Stretching zero-point energy of ClMgBr

Consider the 2 bonds of ClMgBr, leaving out all other motion: 1 is Mg–Cl (2.178 Å, a = 1.37 Å⁻¹); 2 is Mg–Br (2.328 Å, a = 1.26 Å⁻¹). With Δrᵢ a bond's extension and aᵢ its Morse parameter, let xᵢ = aᵢΔrᵢ ∈ ℝ, pᵢ = −i∂/∂xᵢ and yᵢ = 1 − exp(−xᵢ). Wilson's kinetic matrix and B3LYP/def2-TZVPP force constants, rounded and without couplings under 0.4%, give symmetric matrices g and f. In cm⁻¹, H = p·gp + y·fy, with

p·gp = 2.22p₁² + 1.45p₂² − 2.4p₁p₂,
y·fy = 27400y₁² + 27500y₂² + 1500y₁y₂.

Bound its lowest eigenvalue E. All claims are about this model, not about experiment.

Bounds, including any figure marked "at least" or "at most", are rounded outwards (lower ones down, upper ones up); within lower bounds, ε and d·η/2 are rounded up, and the bonds' energies down, while the full N is shrunk slightly. The percentages below come from the printed numbers.

Uncoupled, each bond would be a Morse oscillator with energy √(gᵢᵢfᵢᵢ) − gᵢᵢ/4, in all 246.078 + 199.325 = 445.403. Since |2gᵢⱼpᵢpⱼ| ≤ ε(gᵢᵢpᵢ² + gⱼⱼpⱼ²) for ε = |gᵢⱼ|/√(gᵢᵢgⱼⱼ), and likewise for f, paying for the cross terms leaves the shares (0.331, 0.331) of the gᵢᵢ and (0.972, 0.972) of the fᵢᵢ. So E ≥ 139.71 + 113.14 = 252.85, and with one quantum in bond 2 the next level is at least 478.42.

Completing a square with any vector field F(x) gives p·gp ≥ div F − F·g⁻¹F. Take F = N(y − η) for a matrix N with diagonal d, so that div F = Σdᵢ(1 − yᵢ), and put η = f⁻¹d/2. What remains is a quadratic form, and

E ≥ tr N − d·η/2 whenever f − Nᵀg⁻¹N ⪰ 0.

For N = diag(150.6, 110.4) that matrix has the pivots 8910, 4.68, and E ≥ 261 − 0.31. The choice N = √(gf) makes the matrix vanish. Its trace is half the sum of the harmonic frequencies 254.5, 575.2, which before their rounding is at least 414.850. It has d = (232.68, 182.17) and η = (0.00416, 0.00320), whose unrounded values give d·η/2 ≤ 0.776. A rounded version that passes the test exactly is N = [232.67, −75.53; −76.63, 182.16], which gives 414.054.

From above, take the product of exp(−bᵢ(1 − mᵢ)xᵢ + bᵢyᵢ), with b = (111.1, 137.7) and means ⟨y⟩ = m = (0.0044, 0.00351). Its energy is 222.26 (kinetic) + 222.27 (variances) + 0.89 (m·fm). Ritz's method multiplies it by polynomials in y. Each distance below is to the best opposite bound, 414.1234 or 414.1258, relative to the anharmonic correction 0.776.

method | bound | distance | time
N diagonal | ≥ 260.69 | 19800% | 30 ms
N full (4 entries) | ≥ 414.074 | 6.7% | 2 ms
degree 0 (1 function) | ≤ 445.5 | 4040% | 20 ms
degree 2 (6 functions) | ≤ 417.0 | 371% | 20 ms
degree 4 (15 functions) | ≤ 414.43 | 40% | 20 ms
degree 6 (28 functions) | ≤ 414.162 | 5.0% | 10 ms
degree 8 (45 functions) | ≤ 414.1300 | 0.85% | 20 ms
degree 12 (91 functions) | ≤ 414.1258 | 0.31% | 20 ms

Temple's inequality, with the variance 0.1509 at degree 12 and the next level's bound 478.42, gives E ≥ 414.1234. That beats the full N. So 414.1234 ≤ E ≤ 414.1258 for ClMgBr, and the uncoupled value is too high by at least 31.

Relative to the diagonal, bonds 1 and 2 are coupled by −0.669 in g and 0.027 in f, and their y's have correlation −0.392 in the Ritz state. Ignoring it costs at most 160 from below (N diagonal) and at most 32 from above (a product).

Gaps and ratios use the printed bounds unless stated. Intermediate decimals and uncertified values are each rounded from full precision. The final lower bound is from Temple's inequality. The rounded N that is printed proves less.